The order of the low levels of BeH₂⁴⁺ (equilateral triangle, R = 0.8 bohr)

Two electrons move in the continuum around fixed nuclei: Be, H(1) and H(2) form an equilateral triangle of side R, where R = 0.8. In atomic units Ĥ = h₁ + h₂ + 1/r₁₂, with h = −∇²/2 − 4/r_Be − 1/r_H(1) − 1/r_H(2). Energies omit the nuclear repulsion, 1/0.8 + 2·4/0.8 = 11.25. The point group is C2v, with Be at (0, 0, 0.23), H(1) at (0, 0.40, −0.46) and H(2) at (0, −0.40, −0.46). Levels are numbered 1¹A₁, 2¹A₁, … in each sector. How much of their order can be proved?

Bounds are rounded outwards (lower ones down, upper ones up). Gaps come from the printed numbers.

The states of h below −1.46 are counted by the eigenvalues above 1 of its Birman–Schwinger kernel. Expanding that in 1518 Sturmians, with a bound on the rest, shows that eigenvalue number 15 is at most 0.897, so there are only 14: 7×a₁ + 3×b₂ + 3×b₁ + a₂. Gaussian orbitals |i⟩ approximate those, and 6×a₁ + 3×b₂ + 3×b₁ + a₂ more allow for correlation. Bounds on their residuals prove h ≥ Σ eᵢ|i⟩⟨i| − 1.46(1 − P), where P projects on all 27. These are the main ones used below, with their radius about the centre of charge, their mean inverse distance from each kind of centre (which shows where they sit) and their e:

orbital | √⟨r²⟩ | ⟨1/r_Be⟩ | ⟨1/r_H(1)⟩ | e
1a₁ | 0.471 | 3.97 | 1.31 | −10.548
2a₁ | 0.924 | 1.42 | 1.63 | −4.793
1b₂ | 1.04 | 1.21 | 1.21 | −4.050
1b₁ | 1.10 | 1.19 | 0.96 | −3.752
3a₁ | 1.4 | 1.14 | 0.71 | −3.316
4a₁ | 2.0 | 0.69 | 0.73 | −2.094

Without repulsion a configuration has its bare energy, the sum of its e. A state with an electron outside P is only known to lie above −10.548 − 1.46 = −12.008, a ceiling on every bound from these orbitals. Bazley's projection restores part of the repulsion: by Cauchy–Schwarz, 1/r₁₂ is at least the operator that is (Q r₁₂ Q)⁻¹ on a set Q of configurations and 0 elsewhere, so that replacement lowers every level. Here Q holds all 729 products, and the true Ĥ in the same space gives upper bounds (13 s). Each gap is relative to the level's distance below the one-electron ion at −10.547.

level | leading configuration (uncertified) | its bare energy | lower | upper | gap
1¹A₁ | (1a₁)² 98% | −10.548 − 10.548 = −21.096 | −18.900 | −18.749 | 1.8%
1³A₁ | 1a₁ 2a₁ 98% | −10.548 − 4.793 = −15.341 | −14.302 | −14.286 | 0.43%
2¹A₁ | 1a₁ 2a₁ 96% | −10.548 − 4.793 = −15.341 | −14.066 | −13.995 | 2.1%
1³B₂ | 1a₁ 1b₂ 98% | −10.548 − 4.050 = −14.598 | −13.586 | −13.571 | 0.50%
1¹B₂ | 1a₁ 1b₂ 96% | −10.548 − 4.050 = −14.598 | −13.458 | −13.417 | 1.4%
1³B₁ | 1a₁ 1b₁ 97% | −10.548 − 3.752 = −14.300 | −13.315 | −13.301 | 0.51%
1¹B₁ | 1a₁ 1b₁ 95% | −10.548 − 3.752 = −14.300 | −13.203 | −13.168 | 1.3%
2³A₁ | 1a₁ 3a₁ 97% | −10.548 − 3.316 = −13.864 | −13.027 | −13.018 | 0.36%
3¹A₁ | 1a₁ 3a₁ 94% | −10.548 − 3.316 = −13.864 | −12.915 | −12.883 | 1.4%
3³A₁ | 1a₁ 4a₁ 79% | −10.548 − 2.094 = −12.642 | −12.093 | −12.058 | 2.3%

The same calculation puts every other level at −12.046 or above, so exactly 5·1 + 5·3 = 20 states lie lower, counting each level's spin and spatial degeneracy. The proved order is 1¹A₁ < 1³A₁ < 2¹A₁ < 1³B₂ < 1¹B₂ < 1³B₁ < 1¹B₁ < 2³A₁ < 3¹A₁ < 3³A₁.

Separate Temple–Lehmann bounds with correlated Gaussians narrow 1¹A₁ to [−18.757753, −18.7577211], 1³A₁ to [−14.289259, −14.289115], 2¹A₁ to [−14.00536, −14.00512], 1³B₂ to [−13.573757, −13.573618] and 3¹A₁ to [−12.88740, −12.88699].

Where one configuration makes up at least half of both a triplet and a singlet of the same symmetry, the best of these enclosures test Hund's rule. The means are those of the pure configuration in each spin:

configuration | levels | ⟨r₁₂⟩ | ⟨1/r₁₂⟩ | singlet − triplet | lower level
1a₁ 2a₁ | 1³A₁, 2¹A₁ | 1.07, 0.963 | 1.09, 1.43 | [0.283755, 0.284139] | triplet
1a₁ 1b₂ | 1³B₂, 1¹B₂ | 1.11, 1.01 | 1.07, 1.28 | [0.115618, 0.156757] | triplet
1a₁ 1b₁ | 1³B₁, 1¹B₁ | 1.14, 1.05 | 1.05, 1.25 | [0.098, 0.147] | triplet
1a₁ 3a₁ | 2³A₁, 3¹A₁ | 1.34, 1.30 | 0.885, 1.08 | [0.13060, 0.14001] | triplet